Do 4dπ and 4fπ cross in SH¹⁶⁺?

An electron in ℝ³ has H = −½Δ − 16/r_A − 1/r_B in atomic units, with A and B fixed R apart. In ξ = (r_A+r_B)/R and η = (r_B−r_A)/R, the level 4dπ has axial angular momentum m = 1, one node in ξ and one node in η, and 4fπ has m = 1, no node in ξ and 2 nodes in η (the names are those of the united atom). Are their energies E(R) ever equal?

Bounds are rounded outwards (lower ones down, upper ones up). The column "apart by at least" and the percentage come from the printed bounds.

4dπ starts from charge 17's 4d as −289/32 − 0.6881R². 3pπ and 4dπ never cross, so at large R they end at −128/9 (n = 3 on A) and −8 (n = 4 on A), 4dπ with parabolic numbers n₁ = 1, n₂ = 1. There it is about −8 − 1/R.
4fπ starts from charge 17's 4f as −289/32 − 0.3440R². 2pπ, 3dπ and 4fπ never cross, so at large R they end at −32 (n = 2 on A), −128/9 (n = 3 on A) and −8 (n = 4 on A), 4fπ with parabolic numbers n₁ = 0, n₂ = 2. There it is about −8 − 1/R − 3/(4R²).
These series put 4dπ lower at small R and 4fπ lower at large R.

With E = −2p²/R², 2r_Ar_B(H−E) is the sum of X = −∂(ξ²−1)∂ + 1/(ξ²−1) + p²(ξ²−1) − 17Rξ on ξ > 1 and Y = −∂(1−η²)∂ + 1/(1−η²) + p²(1−η²) − 15Rη on |η| < 1. 4dπ pairs X's second eigenvalue α with Y's second β, and 4fπ the lowest with the third. As α + β grows with p and vanishes at the level, a level is above a trial energy exactly when its α + β > 0 there. On Laguerre and Legendre series, X and Y are diagonal plus a sum of squares. Dropping the squares beyond a cut gives exact floors under α and β, and zeroing the coefficients beyond it gives ceilings.
At R = 0.2 and p = 0.42535, 4dπ has α ≤ −6.195 and β ≤ 6.194, so α + β ≤ −0.001; 4fπ has α ≥ −12.170 and β ≥ 12.171, so α + β ≥ 0.001. So 4dπ < −2(0.42535/0.2)² < 4fπ.
At R = 0.3 and p = 0.6383, 4dπ has α ≥ −6.392 and β ≥ 6.400, so α + β ≥ 0.008; 4fπ has α ≤ −12.395 and β ≤ 12.385, so α + β ≤ −0.01. So 4fπ < −2(0.6383/0.3)² < 4dπ.
Hence they cross between 0.2 and 0.3. At 0.3, cuts at N Laguerre and L Legendre terms give:
N | L | 4fπ | 4dπ | apart by at least | time
3 | 4 | [−9.36, −9.03] | [−9.42, −8.98] | overlap | 10 ms
4 | 6 | [−9.0616, −9.0612] | [−9.0467, −9.0452] | 0.0145 | 10 ms
5 | 6 | [−9.0615, −9.0612] | [−9.0465, −9.0463] | 0.0147 | 10 ms

Bisecting [0.2, 0.3], with cuts that enclose each level to 1/30 of their difference before rounding:
R | 4dπ | 4fπ | lower | N, L (each the larger of the two levels')
0.25 | [−9.0491, −9.0490] | [−9.0525, −9.0523] | 4fπ | 6, 6
0.22 | [−9.04856, −9.04854] | [−9.04771, −9.04768] | 4dπ | 7, 7
0.24 | [−9.0491, −9.0490] | [−9.0508, −9.0507] | 4fπ | 6, 7
0.23 | [−9.04890, −9.04888] | [−9.04920, −9.04919] | 4fπ | 7, 7
0.225 | [−9.04875, −9.04873] | [−9.04844, −9.04843] | 4dπ | 7, 7
0.228 | [−9.048839, −9.048836] | [−9.048893, −9.048890] | 4fπ | 9, 7
0.226 | [−9.04878, −9.04877] | [−9.04859, −9.04858] | 4dπ | 8, 7
0.227 | [−9.048809, −9.048806] | [−9.048741, −9.048739] | 4dπ | 9, 7
0.2275 | [−9.0488226, −9.0488224] | [−9.0488162, −9.0488159] | 4dπ | 11, 7
A crossing lies in [0.2275, 0.228], a range of 0.22%. The product RE falls as R grows, by the virial theorem, so the energy there is between 0.228×(−9.0489)/0.2275 ≥ −9.069 and 0.2275×(−9.0488)/0.228 ≤ −9.028, using long cuts for 4dπ's floor at 0.228 and its ceiling at 0.2275.

There, uncertified, 4dπ has kinetic energy 9.056, ⟨ξ⟩ = 5.32 and ⟨η⟩ = −0.05 in its eigenfunctions of X and Y, and 4fπ has 9.083, 7.23 and −0.06, so the slopes differ by 0.027/0.228 ≈ 0.12. Both have m = 1, yet the non-crossing rule fails, because α is a further conserved quantity: about −6.25 for 4dπ and −12.2 for 4fπ.

Since RE falls, on a stretch [x, y] the difference 4dπ − 4fπ is at least (y × 4dπ's floor at y − x × 4fπ's ceiling at x)/y:
on [0.5905, 0.6], (0.5905×9.12 − 0.6×8.95)/0.6 ≥ 0.0256;
on [0.5815, 0.5905], (0.5815×9.12 − 0.5905×8.95)/0.5905 ≥ 0.0309;
on [0.5729, 0.5815], (0.5729×9.12 − 0.5815×8.96)/0.5815 ≥ 0.0251;
on [0.5648, 0.5729], (0.5648×9.11 − 0.5729×8.96)/0.5729 ≥ 0.0211;
on [0.557, 0.5648], (0.557×9.11 − 0.5648×8.97)/0.5648 ≥ 0.0141;
on [0.5496, 0.557], (0.5496×9.11 − 0.557×8.97)/0.557 ≥ 0.0189;
on [0.5425, 0.5496], (0.5425×9.11 − 0.5496×8.97)/0.5496 ≥ 0.0223;
on [0.3, 0.3003], (0.3×9.061 − 0.3003×9.047)/0.3003 ≥ 0.00494.
With 156 more such stretches, not shown, that excludes a crossing from 0.3 to 0.6.